Linear HeHHe⁴⁺ along a magnetic field of 2.4e10 T

Nuclei of charges 2, 1 and 2 are fixed on the z axis at −0.1, 0 and 0.1, at distances r₁, r₂ and r₃ from the electron. In atomic units the nonrelativistic electron has H = ½(p + A)² − 50000 − 2/r₁ − 1/r₂ − 2/r₃, with A = 50000(−y, x, 0), so B = 100000, and the lowest Landau level is at 0. In the 3D continuum, enclose E, the lowest level with L_z = 0.

Bounds, including those on constants and percentages, are rounded outwards (lower ones down, upper ones up), as are the least and greatest depths. Gaps and percentages come from the printed numbers.

A share 0.022 of p²/2 holds the united charge's level n = 1 at −12.5/0.022, and lowers the Landau level by 50000(1 − √0.978) ≈ 553, so E ≥ −1122.

The Landau level n costs 100000n. Let Vₙ(z) be the attraction's element between levels 0 and n. A unit charge at the origin has V₀ = √50000·g, with ζ = √50000·|z| and g = √π exp(ζ²) erfc ζ. That peaks at √(50000π) ≤ 397, where (Vₙ/V₀)² = 1/4, 9/64 and 25/256 for n = 1, 2, 3, and falls as 1/|z| − 0.00001/|z|³. On n ≥ 1, a computed matrix norm gives 1/r ≤ 1.61n√B, so the attraction uses at most 5·1.61/√100000 ≤ 0.026 of those levels' cost. Completing the square on them puts E between the lowest levels of the 1D wells V₀ (of all the nuclei) and
  W = V₀ + Y/0.974,  Y = Σ Vₙχₙ over all n ≥ 1.
Freezing z gives χₙ = Vₙ/(100000n), and Schur's test allows the smoothed χₙ = (100000n + ½p_z²)⁻¹Vₙ. The table's Y is summed from unrounded Vₙ.
z | axial attraction | V₀ | V₁ | V₂ | frozen Y | smoothed Y
0 | ∞ | 436 | 198 | 150 | 0.69 | 0.35
0.05 | 73.3 | 73.1 | 0.240 | 0.0027 | 5.8e-7 | 5.9e-7
0.1 | ∞ | 813 | 396 | 300 | 2.8 | 1.4
0.101 | 2020 | 646 | 245 | 160 | 0.81 | 0.63
0.102 | 1020 | 530 | 157 | 85 | 0.30 | 0.30
0.104 | 519 | 383 | 72.2 | 28 | 0.057 | 0.078
0.108 | 269 | 241 | 21.1 | 4.7 | 0.0046 | 0.0073
0.12 | 117 | 115 | 2.19 | 0.14 | 4.8e-5 | 5.7e-5
0.18 | 37.7 | 37.7 | 0.0413 | 1.8e-4 | 1.7e-8 | 1.7e-8

The nodes of u″ = −q²u, q² = 2(depth + ε), count the levels below ε. Take ε = −177 with the frozen W's greatest depth in each step, and ε = −82 with V₀'s least. Start from u′(0) = 0, by symmetry, and carry q and u′/u unrounded.
z | greatest | q | final u′/u | least | q | final u′/u
0 to 0.005 | 438 | 22.8 | −2.62 | 197 | 15.2 | −1.15
0.005 to 0.02 | 198 | 6.48 | −3.39 | 90.3 | 4.07 | −1.43
0.02 to 0.07 | 92.2 | 13.0i | 4.78 | 72 | 4.47i | −0.476
0.07 to 0.085 | 151 | 7.21i | 5.19 | 91.9 | 4.45 | −0.779
0.085 to 0.094 | 299 | 15.6 | 2.84 | 150 | 11.7 | −2.02
0.094 to 0.098 | 532 | 26.6 | −0.00865 | 297 | 20.7 | −3.78
0.098 to 0.101 | 816 | 35.7 | −3.86 | 530 | 29.9 | −6.55
0.101 to 0.105 | 648 | 30.7 | −7.76 | 333 | 22.4 | −8.79
0.105 to 0.11 | 335 | 17.8 | −9.73 | 202 | 15.5 | −10.5
0.11 to 0.13 | 203 | 7.21 | −13.4 | 82.3 | 0.775 | −13.2
Beyond 0.13 the depths 82.6 and 0 add a node if u′/u < −13.7 and −12.8. With 0 and 1 nodes in z > 0, −177 ≤ E ≤ −82.

With fine steps, and χ₁ to χ_N smoothed and used in the trial f(z)(|0⟩ + Σχₙ|n⟩):
N | lower | upper | gap/binding | seconds
0 | −120.433 | −120.382 | 0.042% | 0.8
1 | −120.426 | −120.404 | 0.018% | 0.8
3 | −120.424 | −120.410 | 0.012% | 0.8
10 | −120.423 | −120.412 | 0.0091% | 0.8
40 | −120.4225 | −120.4128 | 0.0081% | 0.9
Relative gaps use the electron's binding energy at the best upper bound, 120.4128, or about 3280 eV. The adiabatic approximation, which keeps V₀ alone, has its level between −120.3909 and −120.3828. So the fine steps account for a gap of at most 0.0068%, and that approximation misses between 0.018% and 0.033% of the binding. The binding energy is overstated 9.3 times by the shared kinetic energy.

The adiabatic state has ⟨V₀⟩ ≈ 143 and √⟨z²⟩ ≈ 0.0957 (uncertified), and rms distance from the axis √(2/100000) ≈ 0.00447.

At spacing R the nuclei repel with 6/R:
R | E from | to | total from | to
0.025 | −217.961 | −217.942 | 22.039 | 22.058
0.05 | −168.997 | −168.982 | −48.997 | −48.982
0.075 | −139.496 | −139.484 | −59.496 | −59.484
0.1 | −120.423 | −120.412 | −60.423 | −60.412
0.15 | −98.214 | −98.205 | −58.214 | −58.205
0.2 | −86.902 | −86.893 | −56.902 | −56.893
0.4 | −75.602 | −75.593 | −60.602 | −60.593
So among equal spacings the total has a local minimum between R = 0.075 and 0.15. A lone He⁺ with L_z = 0 has its lowest level between −70.397 and −70.388, below every total here.